Band bottom of a hexagonal array of dots and antidots with plane group p31m

A particle in the infinite continuum has H = −∇²/(4π²) + V. The cell is spanned by two unit vectors 120° apart. With centres in fractional coordinates, V = −2.5 in discs of radius 0.06 centred at (1/3, 2/3) and (2/3, 1/3); V = 2.5 in discs of radius 0.12 centred at (0, 0.2), (0.2, 0) and (0.8, 0.8); and V = 0 elsewhere. Bound its least energy E₀.

Bounds are rounded outwards (lower ones down, upper ones up), and each term in a sum's upper bound is rounded up. Percentage widths come from the printed numbers.

The discs fill f = 2×π×0.06²/(√3/2) ≈ 0.02612 and 3×π×0.12²/(√3/2) ≈ 0.15671 of the cell. So ⟨V⟩ ≈ 0.32648, its variance is σ² ≈ 1.036, and −2.5 ≤ E₀ ≤ 0.327. Wave vectors are listed in the reciprocal basis, so exp(2πi G·r) is periodic for integers G = (h, j), and |G|² = (4/3)[h² + hj + j²]. The ground state is periodic, and every wave but the constant has kinetic energy t = |G|² ≥ 4/3. Temple's bound fails, since 4/3 − 2.5 doesn't exceed ⟨V⟩. Capping all those t at 4/3 lowers H to 4/3 + V minus 4/3 times the projector on the constant. So E is a lower bound if 4/3 + V − E is positive, with harmonic mean at least 4/3. At E = −1.232 that mean is 1/(0.02612/(4/3 − 1.268) + 0.15671/(4/3 + 3.732) + 0.81717/(4/3 + 1.232)) ≈ 1.3346.

The Fourier coefficients are V(G) = Σ V f F S, where F = 2J₁(x)/x at x = 2π|G| × radius, and S is the mean of exp(−2πi G·r) over the centres. Let w sum |V(G)|² over a set of equivalent G, so that by Parseval the w total σ². Off the constant, H ≥ t − 2.5, so by the Schur complement any E below −7/6 with Σ w/(t − 2.5 − E) ≤ ⟨V⟩ − E is a lower bound. Try E = −1.357, with F and w calculated from unrounded values:

G | count | t | x | F | S | w | w/(t − 1.143) ≤
(1, 0) | 6 | 4/3 | 0.44, 0.87 | 0.976, 0.908 | −0.5, 0.539 | 0.30049 | 1.5788
(1, 1) | 6 | 4 | 0.75, 1.51 | 0.931, 0.741 | 1, −0.064 − 0.438i | 0.1349 | 0.0473
(2, 0) | 6 | 16/3 | 0.87, 1.74 | 0.908, 0.666 | −0.5, −0.206 | 0.00348 | 0.0009
(2, 1) | 12 | 28/3 | 1.15, 2.30 | 0.843, 0.468 | −0.5, −0.436 − 0.709i | 0.2360 | 0.0289
(3, 0) | 6 | 12 | 1.31, 2.61 | 0.801, 0.358 | 1, −0.206 | 0.0396 | 0.0037
(2, 2) | 6 | 16 | 1.51, 3.02 | 0.741, 0.221 | 1, −0.436 − 0.709i | 0.06714 | 0.0046
(3, 1) | 12 | 52/3 | 1.57, 3.14 | 0.722, 0.182 | −0.5, −0.064 − 0.438i | 0.0161 | 0.0010
(4, 0) | 6 | 64/3 | 1.74, 3.48 | 0.666, 0.083 | −0.5, 0.539 | 0.00927 | 0.0005

The remaining 0.229, or 22% of σ², has t ≥ 76/3 and adds at most 0.0095. The total, 1.6752, is under ⟨V⟩ − E ≥ 1.6834, so E₀ ≥ −1.357, which is worse than −1.232.

Now keep all waves below t = Λ, and write [g] for a function's matrix in them. Schur's bound subtracts ([V²] − [V]²)/(Λ − 2.5 − E) from [V]. Capping the kinetic energy at Λ replaces [V] by [1/(Λ + V − E)]⁻¹ − Λ + E, since a positive g is at least [1/g]⁻¹. Either way, E is a lower bound if t plus that matrix has no eigenvalue below E.

waves | Λ | Ritz (upper) | Schur | capped | width/(⟨V⟩ − E₀) | time
1 | 4/3 | 0.33 | −1.69 | −1.24 | 717% | 4 ms
7 | 4 | 0.16 | −0.17 | −0.04 | 91% | 3 ms
19 | 28/3 | 0.127 | 0.064 | 0.076 | 23% | 4 ms
73 | 28 | 0.1113 | 0.1021 | 0.1029 | 3.8% | 17 ms
199 | 76 | 0.1078 | 0.1063 | 0.1064 | 0.64% | 0.1 s
595 | 676/3 | 0.10749 | 0.10719 | 0.10719 | 0.14% | 1.9 s

So 0.10719 ≤ E₀ ≤ 0.10749. The table's percentages take ⟨V⟩ − E₀ as 0.21899. From 73 waves on, the width falls about as Λ^−1.6. The Ritz state has kinetic energy 0.16, and 6.6% and 4.5% of its weight in the two sets of discs, which fill 2.6% and 16%.

Second-order perturbation theory has Σw/t ≈ 0.2254 + 0.0337 + 0.0007 + 0.0253 + 0.0033 + 0.0042 + 0.0009 + 0.0004, plus at most 0.0091. Its energy, in [0.023, 0.033], is provably too low.

At other strengths:

V scaled by | ⟨V⟩ | capped, one wave | E₀ from 199 waves
−1 | −0.326 | −1.510 | [−0.6824, −0.6798]
0.25 | 0.082 | 0.035 | [0.0643, 0.0645]
1 | 0.326 | −1.232 | [0.1064, 0.1078]
4 | 1.306 | −8.707 | [−1.136, −1.078]